Bose–Hubbard model on the square–octagon lattice at filling 1

Each site of the infinite square–octagon lattice (the 4.8.8 tiling, whose squares are joined by link bonds) holds any number of bosons, n = b†b. A site has 2 square bonds and 1 link bond.
H = −Σ_square K_ij − ½ Σ_link K_ij + Σ u_i, with K_ij = b_i†b_j + h.c. and u = 3n(n − 1).
Bound e, the lowest energy per site at mean density ⟨n⟩ = 1.

Bounds and percentage ranges are rounded outwards (lower ends down, upper ends up). Gaps and other percentages come from the printed numbers.

Anderson's bound writes H as a sum of overlapping cluster Hamiltonians h, each at least its lowest level. Single bonds need no chemical potential here. Each h conserves N = Σ n, so small N can be diagonalized (levels at or near the minimum are rounded down, to certified floors). For the tail of large N, h is bounded by a sum of one-site floors, since ±K_ij ≤ n_i + n_j.
A square bond has h = −K₁₂ + 0.4(u₁ + u₂). On |1, 1⟩, |2, 0⟩ (symmetrized) it is [0, −2; −2, 2.4]. For N = 0…2 the lowest levels are 0, −1, −1.1324. For whole n the floor is 1.2n² − 2.2n ≥ n − 2 on each end, so h ≥ N − 4, which is at least −1 from N = 3 on.
A link bond has 1/2 times the h of a square bond.
So e ≥ −1.1324 + 1/2 × (−0.5662) ≥ −1.416.

For the star of bonds around a site, let h be 0.64u − 1.05n at the centre, plus the mean of 0.33u − 0.21n − K over its 2 square neighbours, plus 0.03u + 0.12n − 0.25K for its link neighbour. For N = 0…8 the lowest levels are 0, −1.459, −1.97, −2.197, −2.2035, −2.06, −1.781, −1.369, −0.827. For whole n the floor is 1.92n² − 4.22n ≥ 0.6n − 2.9 on the centre, 0.495n² − 1.1n ≥ 0.6n − 1.42 on each of 2 tips and 0.09n² − 0.22n ≥ 0.6n − 1.85 on one tip, so h ≥ 0.6N − 7.59, which is at least −2.19 from N = 9 on. The stars add up to H with u replaced by u − 1.14n, so e ≥ 1.14 − 2.2035 ≥ −1.064.

Trial states bound e from above. The best Gutzwiller product of one-site states that was found has probabilities P(0), P(1), … ≈ 0.174, 0.659, 0.159, 0.008, <0.001, … with |⟨b⟩| = 0.86. From its unrounded amplitudes, on-site energy 1.0945 and hopping −1.8437 give e ≤ −0.749. Products of clusters of 2 sites, holding 1/2 of the square bonds, give −0.795. Those of 4 sites, holding all the square bonds, give −0.869.

In the table, a cluster's bonds first have equal weights within a class, each with its share of its ends. Then each u, n and bond gets its own weight. The chemical potential is optimized for every entry. Sectors up to the listed N (lower for a row's smaller clusters) are certified one by one, on symmetric states, which hold the lowest level by Perron–Frobenius. A double star is a bond and every bond that touches it. 'With all neighbours' adds every adjacent site, and all bonds among them. An asterisk means that the tail's floor is reached, so a higher N could do better. Gaps from the reweighted bounds to −0.869 are relative to T = 1.86, the size of the hopping energy in the cluster product.
clusters | sites | N ≤ | states in the largest sector | e ≥ (equal) | e ≥ (reweighted) | gap | seconds
bonds | 2, 2 | 24 | 13 | −1.416 | −1.416 | 29% | 0.1
stars | 4 | 8 | 95 | −1.085 | −1.064 | 10% | 0.1
4-rings + link bonds | 4, 2 | 8 | 29 | −1.153 | −1.151 | 15% | 0.07
double stars | 6, 6 | 13 | 4284 | −1.027 | −0.989 | 6.5% | 2
bonds with all neighbours | 6, 6 | 13 | 4284 | −1.014 | −0.982 | 6.1% | 3
4-rings with all neighbours | 8 | 17 | 45342 | −0.958 | −0.954* | 4.6% | 15

For the 4-rings with all neighbours, leaving the weights of n or of u unoptimized gives −0.956 or −0.958. With all weights free, also making equivalent sites agree on every P(n) up to n = 4 gives −0.952. Thus −0.952 ≤ e ≤ −0.869, and the Gutzwiller bound is too high by 6.4% to 11% of T.

With the hopping scaled by s, using reweighted bonds with all neighbours:
s | e ≥ | Gutzwiller e ≤ | its largest |⟨b⟩|
1/4 | −0.050 (limited by the tail) | 0.000 | 0
1/2 | −0.221 | −0.032 | 0.52
3/4 | −0.543 | −0.324 | 0.78
5/4 | −1.483 | −1.233 | 0.90
3/2 | −2.017 | −1.752 | 0.92
2 | −3.140 | −2.849 | 0.95
As e is concave in s, the true hopping energy at s = 1 is at least (−3.14 + 0.869)/1 = −2.271 and at most (−0.869 + 0.543)/0.25 = −1.304.